Bounds on the magnetization of the site-dependent Hubbard model on the two-leg ladder with flux π at n = 11/8

Spin-½ electrons move on an infinite one-dimensional lattice with sites A, B, C and D in each cell. Each cell's bonds, with the far end's cell offset in brackets, are of two types:
  α: A–C, C–A(1), with t = 1; B–D, D–B(1), with t = −1
  β (rungs): A–B, C–D, with t = 1
Each site has three bonds.

  H = −Σ_bonds t T_ij + Σ_sites U d_i,

with T_ij = Σ_σ (c†_iσ c_jσ + h.c.), n_i = n_i↑ + n_i↓ and d_i = n_i↑ n_i↓. Here U = 0 on A and D; U = 12 on B and C. There are n = 11/8 electrons per site, or 11/2 per cell. Let m be twice the total Sᶻ per site, and e(m) the lowest energy per site at that m. How large can m be in a ground state, with and without a field term −b m?

Bounds are rounded outwards (lower ones down, upper ones up), the lines' intercepts down and trial values Φ up. Percentages come from the printed numbers, and the percentage of saturation is rounded up.

Lower bounds come from Anderson's argument. In a symmetry-averaged state equivalent terms have equal means, so one cell of H − μ Σ n_i − 2bSᶻ has the same mean as any cluster operator h with the same total coefficient for each type of term. That mean is at least the lowest level of h over all particle numbers. The equivalent sites are A ~ D and B ~ C. Symmetries may change signs of c, so within a type a hopping on a bond of opposite t counts with a minus sign. The coefficients are optimized on the sites A0 C0 D0 A1, and then on A0 B0 C0 D0 A1 B1 C1, there with T_ij and S_i·S_j allowed on further pairs (S_i the spin at i), in 5 s a point. Sites are named by position, so B1 is site B of cell 1. Upper bounds are from matrix-product states of bond dimension up to 56. The gap between the two is given relative to the energy 0.469 that the lowest trial state gains over uncorrelated sites, filled at random so as to minimize just the on-site terms. These have energy 0.

At m = 1/8, with sites numbered from 1 as listed, the coefficients on four sites, at μ = 4.46 and b = 0, round to
  h = −4(T_12 + T_24)/2 − 2 T_23 + 24 d_2 − 5.95(n_1 + n_4)/2 − 2.97 n_3 − 8.92 n_2.
With 0, 1, 2, … electrons the lowest levels are about 0.00, −10.51, −15.51, −18.49, −21.46, −24.43, −27.404, −27.402, −11.68. The proved minimum gives e ≥ [−27.4037 + 4.46 × 5.5]/4 ≥ −0.719.

At m = 1/2, the coefficients on four sites, at μ = 1.75 and b = 1.75, round to
  h = −4(T_12 + T_24)/2 − 2 T_23 + 24 d_2 − 2.333(n_1 + n_4)/2 − 1.167 n_3 − 3.5 n_2 − 4.666(Sᶻ_1 + Sᶻ_4)/2 − 2.334 Sᶻ_3 − 7 Sᶻ_2.
The levels are about 0.00, −8.84, −11.18, −13.51, −14.489, −14.490, −14.490, −14.490, 10.00. The proved minimum gives e ≥ [−14.4900 + 1.75 × 5.5 + 1.75 × 2]/4 ≥ −0.342.

The table's other lower bounds, including all those on 7 sites, come from separate certificates that are not shown. Unless stated otherwise, what follows uses the better lower bound in each row. Full polarization is m = 5/8. Each certificate holds at every m, as a line of slope b below e(m).
m | lower bound, 4 sites | lower bound, 7 sites | upper bound | gap | the better bound's line
0 | −0.719 | −0.516 | −0.469 | 10% | −0.516
1/8 | −0.719 | −0.514 | −0.469 | 9.6% | −0.517 + 0.024m
1/4 | −0.710 | −0.510 | −0.469 | 8.7% | −0.525 + 0.058m
3/8 | −0.560 | −0.497 | −0.468 | 6.2% | −0.622 + 0.333m
1/2 | −0.342 | −0.318 | −0.289 | 6.2% | −1.094 + 1.551m
5/8 | −0.123 | −0.122 | −0.109 | 2.8% | –
At full polarization any large enough b will do, so no line is listed.

Without a field, no line may lie above a trial energy at the ground state's m. Here the state with m = 0 reaches −0.469, so m ≤ (−0.469 + 1.094)/1.551 ≤ 0.41. That is 66% of saturation at most. By convexity and spin reversal e(0) is the minimum, so full polarization costs at least −0.122 + 0.469 = 0.347 and at most −0.109 + 0.516 = 0.407 per site. To beat the state with m = 3/8, saturation needs b ≥ (−0.122 + 0.468)/0.25 ≥ 1.384.

In a field, m minimizes e − bm. A line a + sm and a trial value Φ of e − bm then require a + (s − b)m ≤ Φ.
  At b = 0.3 the state with m = 3/8 reaches −0.580, so m ≥ (−0.580 + 0.517)/(0.024 − 0.3) ≥ 0.22 and m ≤ (−0.580 + 1.094)/(1.551 − 0.3) ≤ 0.42.
  At b = 0.6 the state with m = 3/8 reaches −0.693, so m ≥ (−0.693 + 0.525)/(0.058 − 0.6) ≥ 0.30 and m ≤ (−0.693 + 1.094)/(1.551 − 0.6) ≤ 0.43.
  At b = 0.9 the state with m = 3/8 reaches −0.805, so m ≥ (−0.805 + 0.525)/(0.058 − 0.9) ≥ 0.33 and m ≤ (−0.805 + 1.094)/(1.551 − 0.9) ≤ 0.45.
  At b = 1.2 the state with m = 3/8 reaches −0.918, so m ≥ (−0.918 + 0.525)/(0.058 − 1.2) ≥ 0.34 and m ≤ (−0.918 + 1.094)/(1.551 − 1.2) ≤ 0.51.

Convexity also brackets the field that holds a given m between chords (lower limits under 0.01 are left out):
  m = 1/8: b ≤ (−0.468 + 0.514)/0.25 ≤ 0.19
  m = 1/4: b ≤ (−0.468 + 0.510)/0.125 ≤ 0.34
  m = 3/8: b ≤ (−0.109 + 0.497)/0.25 ≤ 1.56
  m = 1/2: b ≥ (−0.318 + 0.468)/0.125 ≥ 1.20 and b ≤ (−0.109 + 0.318)/0.125 ≤ 1.68